Bose–Hubbard model on the triangular tube at fixed chemical potential: moment bootstrap

Each site of the infinite triangular tube (three legs, joined by a triangle of rungs at every step) holds any number of bosons, n = b†b. A site has 2 leg bonds and 2 rung bonds.
H = −Σ_leg (b_i†b_j + h.c.) − ½ Σ_rung (b_i†b_j + h.c.) + 2 Σ n_i(n_i − 1) − ½ Σ n_i.
Bound e, the lowest energy per site over all particle numbers.

Bounds and proved ranges are rounded outwards (lower ends down, upper ends up). Gaps come from the rounded bounds.

For a first lower bound, dropping (b_i − b_j)†(b_i − b_j) ≥ 0 from every bond leaves 2n(n − 1) − (7/2)n on each site. For n = 0, 1, 2, … this convex function starts 0, −7/2, −3, 3/2, so e ≥ −7/2.

Trial states give the upper bounds −2.136 from a mean-field product with ⟨n⟩ = 1.14 and |⟨b⟩| = 1.00; −2.175 from a product of clusters of 4 sites; −2.186, −2.213, −2.226 and −2.227 from matrix-product states of bond dimension 2, 4, 8 and 12.

The bootstrap works with the moments of a large periodic lattice's ground state, which stays a ground state when averaged over the space group, complex conjugation and the global phase. Let 1 be a neighbour of site 0 across a leg bond and 2 be a neighbour across a rung bond, and average over the choices. Then
e = −½⟨n⟩ + 2⟨b†²b²⟩ − 2⟨b₀†b₁⟩ − ⟨b₀†b₂⟩.
Minimizing this under constraints that the ground state obeys gives a lower bound. For any operators O, the matrix ⟨O†O′⟩ is positive (positivity), and ⟨[H, O]⟩ = 0 (stationarity). As no O can lower the energy, the matrix G(O, O′) = ½⟨O†[H, O′] + O′†[H, O]⟩ is positive too (stability). For example,
G(b, b) = ½⟨n⟩ − 4⟨b†²b²⟩ + 2⟨b₀†b₁⟩ + ⟨b₀†b₂⟩
G(b†, b†) = −1/2 + (15/2)⟨n⟩ + 4⟨b†²b²⟩ − 2⟨b₀†b₁⟩ − ⟨b₀†b₂⟩
G(n, n) = 2⟨b₀†b₁⟩ + ⟨b₀†b₂⟩
G(b², b²) = −3⟨b†²b²⟩ − 8⟨b†³b³⟩ + 4⟨b₀†²b₀b₁⟩ + 2⟨b₀†²b₀b₂⟩
G(b†b², b†b²) = −(7/2)⟨b†²b²⟩ − (23/2)⟨b†³b³⟩ − 4⟨b†⁴b⁴⟩ + 4⟨b₀†²b₀b₁⟩ + 2⟨b₀†²b₀b₂⟩ + 2⟨b₀†³b₀²b₁⟩ + ⟨b₀†³b₀²b₂⟩
G(b†², b†²) = 6 + 60⟨n⟩ + 51⟨b†²b²⟩ + 8⟨b†³b³⟩ − 8⟨b₀†b₁⟩ − 4⟨b₀†b₂⟩ − 4⟨b₀†²b₀b₁⟩ − 2⟨b₀†²b₀b₂⟩
G(b, b†b²) = −(7/2)⟨b†²b²⟩ − 4⟨b†³b³⟩ + 2⟨b₀†²b₀b₁⟩ + ⟨b₀†²b₀b₂⟩

The first rung is positivity for the operators 1, b₀², b₀³, and b, b† and n on site 0 and its 4 neighbours. Later rungs add stationarity and stability, which grow with the moments in use, and these groups of operators with their adjoints (not counting any that the first rung has):
hops (8 operators): b_i†b_j, n_j on bonds at site 0
far (48 operators): b within five steps
two-step (24 operators): b_i†b_k for two-step paths that contain site 0, other than the hops
cubics (42 operators): b_i, n_i b_i, n_i b_j, b_i†b_j² on the hops' bonds
pairs (17 operators): b_i², b_i b_j there
quartics (25 operators): b_i†²b_i², b_i†²b_i b_j, n_i n_j there
integers: ⟨O†(n₀ − m)(n₀ − m − 1)O′⟩ is positive, for m = 0…3 and O of degree 2 or less
Each dual certificate is checked in interval arithmetic. Its residual is controlled by a priori bounds ⟨b†ᵏbᵏ⟩ ≤ 1.9, 1.7, 1.9, 2.3, … for k = 1, 2, …, which follow from G(bᵏ, bᵏ) ≥ 0.

Each row keeps the earlier constraints. Where there was a choice, the first column shows the gap that each candidate would leave, and the best was taken. Gaps to −2.227 are relative to the size of the best trial state's hopping energy, which is 3.06.
gap if added | added | moments | largest matrix | e ≥ | gap | seconds (other candidates excluded)
– | first rung | 11 | 6 | −3.782 | 51% | 0.02
– | stationarity and stability | 17 | 6 | −3.782 | 51% | 0.02
hops 10%, far 51%, two-step 21%, cubics 12%, pairs 51%, quartics 39%, integers 42% | hops | 78 | 14 | −2.533 | 10% | 0.04
far 9.9%, two-step 7.0%, cubics 6.0%, pairs 7.5%, quartics 5.4%, integers 10% | quartics | 190 | 39 | −2.392 | 5.4% | 0.09
far 5.4%, two-step 3.1%, cubics 4.8%, pairs 5.4%, integers 5.2% | two-step | 360 | 63 | −2.323 | 3.1% | 0.2
far 3.0%, cubics 2.6%, pairs 2.9%, integers 3.1% | cubics | 537 | 63 | −2.306 | 2.6% | 0.7
far 1.7%, pairs 2.6%, integers 2.6% | far | 902 | 63 | −2.278 | 1.7% | 3
pairs 1.6%, integers 1.6% | integers | 920 | 63 | −2.277 | 1.6% | 3
– | pairs | 920 | 63 | −2.277 | 1.6% | 3
The last rung has 119 stationarity equations. Its gap is 6.0%* without quartics, 4.8% without stability, 2.8% without cubics, 2.6% without two-step, 2.6% without hops, 2.6% without far, 1.7% without stationarity and still 1.6% without integers or without pairs. An asterisk means that the solver stalled short of the optimum, and the entry is the best that was certified with those constraints or some of them.

Some optimal moments of the first and last rungs follow. They are uncertified, and quantities at an optimum use their unrounded values. Extremizing a moment on the last rung, with the energy held below the best trial state's, proves a range for it. A dash marks a first-rung moment that isn't in e.
moment | first rung | last rung | proved range
⟨n⟩ | 1.37 | 1.16 | 1.08 to 1.24
⟨b†²b²⟩ | 0.52 | 0.69 | 0.58 to 0.82
⟨b₀†b₁⟩ | 1.37 | 1.03 | 0.94 to 1.10
⟨b₀†b₂⟩ | 1.37 | 1.01 | 0.90 to 1.09
⟨n₀n₁⟩ | – | 1.24 | 1.07 to 1.41
⟨b†³b³⟩ | – | 0.20 | 0.13 to 0.26
At the last optimum, G(b, b†b²)² ≤ G(b, b) G(b†b², b†b²) reads 0.654² ≤ 0.900 × 1.32. The density is strictly between 1 and 2, which excludes a Mott insulator of integer filling. In all, −2.277 ≤ e ≤ −2.227. Fitted to the last rung's moments, the operator A ≈ b₀ + 0.66n₀b₀ − 0.48 Σ_leg b_j − 0.23 Σ_rung b_j + 0.032n₀ Σ_leg b_j + 0.015n₀ Σ_rung b_j − 0.087 Σ_leg n_j b_j − 0.051 Σ_rung n_j b_j has ⟨A†A⟩ = 0.0017 before rounding, against 1.2 for its first term alone, so its square is a nearly tight constraint.

With stationarity, stability, hops, quartics and two-step added, at other chemical potentials:
coefficient of Σ n | e ≥ | trial state's e | ⟨n⟩
3/2 | −0.542 | −0.477 | 0.41 to 0.73
1/2 | −1.301 | −1.210 | 0.66 to 1.01
−3/2 | −3.62 | −3.51 | 1.18 to 1.55
−5/2 | −5.18 | −5.06 | 1.44 to 1.81